35 electrons with spin and two valleys in a two-dimensional parabolic dot

N = 35 electrons with spin and two valleys have H = Σ½(pᵢ² + rᵢ²) + ΣV(rᵢⱼ) on ℝ², in oscillator units, with V = 1/r for each of 595 pair distances r. E is the ground-state energy.

Bounds are rounded outwards (lower ones down, upper ones up). Gaps come from the printed numbers.

Filling shells gives 4 × 1 + 8 × 2 + 12 × 3 + 11 × 4 = 100 for V = 0, of which 99 is internal. Keeping fractions x of the internal kinetic energy and y of the trap leaves 99√(xy).

Tangent: convexity in r² gives 1/r ≥ 3/(2 × 3.55) − r²/(2 × 3.55³). Over 595 pairs that uses 35 × 1/3.55³ = 0.78232 of the trap, so E ≥ 1 + 99√0.21768 + 892.5/3.55, at least 298.59.

Pairs: give them 0.4 of the kinetic energy and 0.88 of the trap, as 0.8p²/35 + 0.88r²/70 + 1/r each. Its levels are certified to be at least 0.4686 if even and 0.4707 if odd, and the Young diagram [4⁸,3] allows the most even pairs, (595 − 85)/2 = 255. So E ≥ 1 + 99√(0.6 × 0.12) + 255 × 0.4686 + 340 × 0.4707 ≥ 307.09. Giving them everything, as Hall and Post do, yields 304.98.

Onsager: centre a countercharge 35 on the centre of mass, ρ = 0, with surface density ∝ √(4.65² − ρ²). In the plane its potential is at least 26.25π(1 − ρ²/43.245)/4.65, and its self-energy is 367.5π/4.65. Spreading each electron on a sphere of radius 4.65/√105 costs at most √105/4.65. As field energy is positive, ΣV + 0.82020 × ½Σρᵢ² ≥ 1 × (372.431 − 77.128) up to rounding, so E ≥ 1 + 99√0.17980 + 295.303, at least 338.28.

From above, average the C(16, 11) determinants of least quanta at internal frequency Ω. By relative quanta q, with 1/r in units of √(πΩ/2):
q | pairs | ⟨1/r⟩ | product
0 | 6475/64 | 1 | 101.172
1 | 375/2 | 1/2 | 93.750
2 | 6435/64 | 1/2 | 50.273
3 | 965/8 | 3/8 | 45.234
4 | 2865/64 | 3/8 | 16.787
5 | 275/8 | 5/16 | 10.742
6 | 385/64 | 5/16 | 1.880
The sum is 319.838, so the energy is 1 + 49.5(Ω + 1/Ω) + 400.857√Ω, and Ω = 0.36 gives E ≤ 396.84.

Relative to the shift 396.84 − 100, the gaps are 33% for the tangent, 30% for pairs and 20% for Onsager, so 338.28 ≤ E ≤ 396.84.

For other N:
N | free | tangent point | tangent bound | radius | Onsager | Ω | upper
17 | 35 | 2.85 | 90.10 | 3.75 | 94.24 | 0.41 | 118.39
34 | 96 | 3.5 | 284.65 | 4.6 | 321.58 | 0.36 | 378.14
36 | 104 | 3.6 | 312.72 | 4.65 | 355.28 | 0.36 | 415.89
70 | 280 | 4.4 | 942.08 | 5.75 | 1130.84 | 0.32 | 1265.88